Choosing moments to bound the energy of a 2×3 ladder in the Hubbard model

The six sites have one orbital each, and the seven bonds are 1–2–3, 4–5–6, 1–4, 2–5 and 3–6. The Hamiltonian is H = −Σ tᵢⱼhᵢⱼ + U Σ nᵢ↑nᵢ↓, where hᵢⱼ = Σσ (c†ᵢσ cⱼσ + h.c.) hops along a bond. The hopping tᵢⱼ is 2 on 1–2, 2–3, 4–5 and 5–6, and 1 on the other bonds, with U = 8.

E₀ is the lowest energy of this finite lattice model with five electrons. Which of 11 families of constraints raise a lower bound on it most cheaply?

Bounds are rounded outwards (lower ones down, upper ones up), and in the table of candidates, shares between 1.5% and 2% are rounded down. Unless stated otherwise, gaps and percentages come from the printed numbers.

The one-electron levels are ±3.828, ±1.828 and ±1, so five free electrons leave an open shell, with one in the orbital at −1, at a total of −12.31. With the interaction, the best determinant found gives E₀ ≤ −5.750, and a Lanczos vector of spin 1/2 over 300 determinants gives E₀ ≤ −7.362. Their difference, 1.612, serves as the correlation energy.

A ground state chosen with total Sᶻ = ½ makes the matrix ⟨A†B⟩ positive semidefinite for A, B in any list of operators, and has ⟨A†(Σnᵢ − 5)⟩ = ⟨A†(Sᶻ − ½)⟩ = 0, so the least ⟨H⟩ under these conditions is a lower bound. The first list has 1, cᵢσ, nᵢ, nᵢ↑nᵢ↓, cᵢ↑cᵢ↓, the spins Sᵢ and their adjoints. Operators that lead to an impossible sector are set to annihilate the state. Averaging over the four permutations of the sites that preserve H leaves 72 unknown moments, and the bound is −12.314, which up to rounding is no better than dropping the interaction. No state has the optimal moments found. They make site 2 empty, single and double with probabilities p₀ = 0.0002, p₁ = 0.9998 and p₂ = 0.0000, for which Cauchy–Schwarz limits √(⟨h₁₂⟩² + ⟨h₂₃⟩² + ⟨h₂₅⟩²) to √(8p₁)(√p₀ + √p₂) = 0.04, yet they have √(1.414² + 1.414² + 0.000²) = 2.00.

At site 2 the equations of motion are
  [c₂↑, H] = −2c₁↑ − 2c₃↑ − c₅↑ + 8n₂↓c₂↑,
  [n₂↓c₂↑, H] = 8n₂↓c₂↑ − 2(n₂↓c₁↑ − S⁻₂c₁↓ + c†₁↓c₂↑c₂↓) − 2(n₂↓c₃↑ − S⁻₂c₃↓ + c†₃↓c₂↑c₂↓) − (n₂↓c₅↑ − S⁻₂c₅↓ + c†₅↓c₂↑c₂↓).
They suggest some of these 11 candidates, each taken together with adjoints, spin-rotated images and i ↔ j:
- Hubbard operators: nᵢ↓cᵢ↑ on the 6 sites
- hops: Σσ c†ᵢσ cⱼσ on the 7 bonds
- singlet pairs: cᵢ↑cⱼ↓ − cᵢ↓cⱼ↑ on the 7 bonds
- spin-dressed electrons: Sᶻᵢcⱼ↑ + S⁻ᵢcⱼ↓ on the 7 bonds
- charge-dressed electrons: nᵢcⱼ↑ on the 7 bonds
- pair-dressed holes: c†ⱼ↓cᵢ↑cᵢ↓ on the 7 bonds
- spin-3/2 operators: S⁺ᵢcⱼ↓ on the 7 bonds
- assisted hops: Σσ (nᵢ,−σ − ½)c†ᵢσ cⱼσ on the 7 bonds
- distant spin dressings: Sᶻᵢcₖ↑ + S⁻ᵢcₖ↓ on the 6 pairs i, k two bonds apart
- two-site density matrices: ρ ⪰ 0 on the 7 bonds
- three-site density matrices: ρ ⪰ 0 on the 10 connected triples

Each round tries every candidate left. The table gives the share of the remaining gap that it closes, and in brackets the moments that it adds. Of those that close at least 2% and a third of the round's largest share, the best per added moment is kept. A row ends when its family is kept. We stop after six rounds. Figures for sets whose bounds aren't printed use unrounded values.

candidate | round 1 | round 2 | round 3 | round 4 | round 5 | round 6
Hubbard operators | 74% (28) | 62% (14)
hops | 28% (45) | 20% (37) | <0.1% (37) | 0.2% (32) | 0.4% (25) | 1% (14)
singlet pairs | 34% (19) | 19% (15) | 0.1% (15) | 0% (15) | 0.2% (15) | <0.1% (7)
spin-dressed electrons | 0% (95) | 33% (81) | 50% (109)
charge-dressed electrons | 32% (86) | 12% (72) | 15% (100) | 21% (151) | 26% (177) | 20% (120)
pair-dressed holes | 48% (77) | 26% (69) | 12% (97) | 21% (153) | 23% (181) | 16% (119)
spin-3/2 operators | 0% (140) | 8% (127) | 6% (155) | 21% (155) | 22% (160) | 21% (126)
assisted hops | 47% (113) | 25% (99) | 1.9% (97) | 0% (97) | 1% (87) | 1% (40)
distant spin dressings | 0% (71) | 11% (71) | 27% (82) | 29% (143)
two-site density matrices | 48% (14)
three-site density matrices | 79% (450) | 59% (436) | 52% (426) | 50% (361) | 48% (326)

round | added | moments | largest block | seconds for the kept set | E₀ ≥ | gap/correlation energy
1 | two-site density matrices | 86 | 6 | 0.1 | −9.951 | 161%
2 | Hubbard operators | 100 | 6 | 0.09 | −8.343 | 61%
3 | spin-dressed electrons | 209 | 8 | 0.2 | −7.855 | 31%
4 | distant spin dressings | 352 | 11 | 0.4 | −7.714 | 22%
5 | three-site density matrices | 678 | 11 | 0.9 | −7.546 | 11%
6 | spin-3/2 operators | 804 | 15 | 1.6 | −7.508 | 9.1%

The spin-dressed electrons work together with the two-site density matrices: they raise the bound by under 0.001 in round 1, but by 0.858 in round 2. Once the two-site density matrices are in, the gain from charge-dressed electrons falls from 1.571 to 0.303. Leaving one family out of the final set multiplies its gap by 1.00 (two-site density matrices), 2.6 (Hubbard operators), 2.3 (spin-dressed electrons), 1.45 (distant spin dressings), 1.91 (three-site density matrices) and 1.26 (spin-3/2 operators).

Here are some uncertified moments of the optima found, beside the symmetry-averaged trial state's. Some spin correlations are left out.

moment | round 1 | round 2 | round 6 | trial state
⟨n₁⟩ | 0.830 | 0.835 | 0.820 | 0.811
⟨n₂⟩ | 0.840 | 0.830 | 0.859 | 0.878
⟨n₁↑n₁↓⟩ | 0.027 | 0.033 | 0.039 | 0.041
⟨n₂↑n₂↓⟩ | 0.053 | 0.069 | 0.076 | 0.085
⟨h₁₂⟩ | 1.162 | 1.107 | 1.085 | 1.132
⟨h₁₄⟩ | 0.936 | 0.631 | 0.527 | 0.438
⟨h₂₅⟩ | 0.492 | 0.385 | 0.243 | 0.094
⟨S₁·S₂⟩ | – | – | −0.288 | −0.309
⟨S₁·S₄⟩ | – | – | −0.022 | 0.026
⟨S₂·S₅⟩ | – | – | −0.015 | −0.001

The mean occupations per one-electron orbital, each rounded on its own, are:

level | round 1 | round 2 | round 6 | trial state
−3.828 | 1.990 | 1.913 | 1.818 | 1.804
−1.828 | 1.313 | 1.483 | 1.589 | 1.741
−1.000 | 1.682 | 1.177 | 1.103 | 0.978
1.000 | 0.000 | 0.160 | 0.151 | 0.134
1.828 | 0.010 | 0.233 | 0.227 | 0.204
3.828 | 0.006 | 0.033 | 0.112 | 0.140

With the multipliers checked in interval arithmetic, the families kept give −7.508 ≤ E₀ ≤ −7.362. For other values of U, here is the bracket with the first list and Hubbard operators, and the share of it that one more family closes.

U | −8 | −2 | 1 | 2 | 4 | 16
E₀ ≤ | −23.362 | −14.533 | −11.369 | −10.533 | −9.162 | −5.705
E₀ ≥ | −24.636 | −14.757 | −11.432 | −10.757 | −9.800 | −7.581
hops | 0% | 0% | 0% | 0% | 0% | 0%
singlet pairs | 0% | 0% | 0% | 0% | 0% | 0%
spin-dressed electrons | 20% | 34% | 58% | 59% | 60% | 60%
charge-dressed electrons | 40% | 46% | 43% | 35% | 28% | 31%
pair-dressed holes | 25% | 34% | 26% | 22% | 15% | 7%
spin-3/2 operators | 3% | 4% | 10% | 9% | 6% | 2%
assisted hops | 5% | 0.1% | 0% | 0% | 1% | 34%
distant spin dressings | 12% | 27% | 48% | 47% | 39% | 28%
two-site density matrices | 23% | 10% | 9% | 10% | 16% | 41%
three-site density matrices | 63% | 64% | 67% | 64% | 62% | 71%